Model of an ion on sidebands of two modes: lowest level of a sector

A doublet (σz = ±1, σ₊ = σ₋† = |↑⟩⟨↓|) couples to untruncated oscillators a and b. In units of a's quantum,
H = a†a + 0.75b†b + 0.1σz + 0.3(a²σ₊ + a†²σ₋) + 0.6(b†σ₊ + bσ₋).
Enclose the lowest energy E among the states that H connects to |0,0,↓⟩ (no quanta in a, none in b).

Bounds are rounded outwards (lower ones down, upper ones up). Gaps, misses and percentage errors come from the printed numbers.

a²σ₊ annihilates |0,0,↓⟩, and b†σ₊ and a†²σ₋ alternately generate |0,0,↓⟩, |0,1,↑⟩, |2,1,↓⟩, |2,2,↑⟩, |4,2,↓⟩, …. In this chain d(n) = ⟨n|H|n⟩ and β(n) = ⟨n−1|H|n⟩², counting sites from 0.
|2j,j,↓⟩: d(2j) = 2j + 0.75j − 0.1 = 2.75j − 0.1, β(2j) = 0.09(2j)(2j−1).
|2j,j+1,↑⟩: d(2j+1) = 2j + 0.75(j+1) + 0.1 = 2.75j + 0.85, β(2j+1) = 0.36(j+1).
Thus d = −0.1, 0.85, 2.65, 3.6, 5.4, 6.35, 8.15, 9.1, … and β = 0, 0.36, 0.18, 0.72, 1.08, 1.08, 2.7, 1.44, ….

For any weight q > 0, a link can lower the energy by at most qψ(n)² + (β/q)ψ(n−1)², by a completed square. So H ≥ diag R, with R(n) = d(n) − q(n) − β(n+1)/q(n+1) and q(0) = 0. The weights q(2j) = 1.25(2j) and q(2j+1) = 1.2(j+1) give
R(2j) = 2.75j − 0.1 − 1.25(2j) − 0.3 = 0.25j − 0.4,
R(2j+1) = 2.75j + 0.85 − 1.2(j+1) − 0.072(2j+1) = 1.406j − 0.422.
So R = −0.4, −0.422, −0.15, 0.984, 0.1, … and E ≥ R(1) = −0.422.

Now keep sites 0 to 3 exact. For the tail, q(2j) = 1.25(2j) and q(2j+1) = 1.25(j+1) give
R(2j) = 2.75j − 0.1 − 1.25(2j) − 0.288 = 0.25j − 0.388,
R(2j+1) = 2.75j + 0.85 − 1.25(j+1) − 0.072(2j+1) = 1.356j − 0.472.
Beyond site 3, R(n) ≥ R(4) = 0.112 ≥ x = −0.404, so there the pivots of H − x, eliminated inwards by p(n) = d(n) − x − β(n+1)/p(n+1), are at least q(n). From q(4) = 5, rounding down:
p(3): 4.004 − 1.08/5 → 3.788
p(2): 3.054 − 0.72/3.788 → 2.863
p(1): 1.254 − 0.18/2.863 → 1.191
p(0): 0.304 − 0.36/1.191 → 0.001
All are positive, so E ≥ −0.404. The state ψ = (50, −25, 4, −1) has Σψ² = 3142 and Σdψ² = −250 + 531.25 + 42.4 + 3.6 = 327.25, and the links subtract 2(1250√0.36 + 100√0.18 + 4√0.72) ≥ 1591.6, so ⟨H⟩ ≤ (327.25 − 1591.6)/3142 ≤ −0.402.

The coupling lowers the level by S = d(0) − E ≈ 0.303. Each row is a separate certificate, whose pivots keep more digits than the worked ones.
last site kept | lower (pivots) | upper (chain cut there) | gap/S | time
1 | −0.405 | −0.390 | 0.050 | 3 ms
2 | −0.4031 | −0.4018 | 0.0043 | 3 ms
3 | −0.402595 | −0.402549 | 1.5e-4 | 4 ms
4 | −0.4025900 | −0.4025878 | 7.3e-6 | 4 ms
5 | −0.402589063 | −0.402588995 | 2.2e-7 | 3 ms

The bound −0.422 misses by 6.4% of S, of which 97.8% is ⟨R⟩ − R(1) and 2.2% the dropped squares. Uncertified, ⟨a†a⟩ ≈ 0.00933, ⟨b†b⟩ ≈ 0.207 and ⟨σz⟩ ≈ −0.596.

Second-order perturbation theory about site 0 gives −0.1 − 0.36/0.95 ≈ −0.479, which is too low by 25% of S. Fourth order adds (0.36/0.95²)(0.36/0.95 − 0.18/2.75) ≈ 0.125, and the sum, −0.354, is too high by 16% of S.

With the couplings scaled by λ, new round weights, and the miss and S taken from each row's upper bound:
λ | bound from the least R | E | its miss/S
0.25 | −0.12500 | [−0.12322, −0.12321] | 7.7%
0.5 | −0.19000 | [−0.18807, −0.18806] | 2.2%
1.5 | −0.7480 | [−0.6817, −0.6816] | 11%
2 | −1.0380 | [−0.9994, −0.9993] | 4.3%
3 | −2.692 | [−1.751, −1.750] | 57%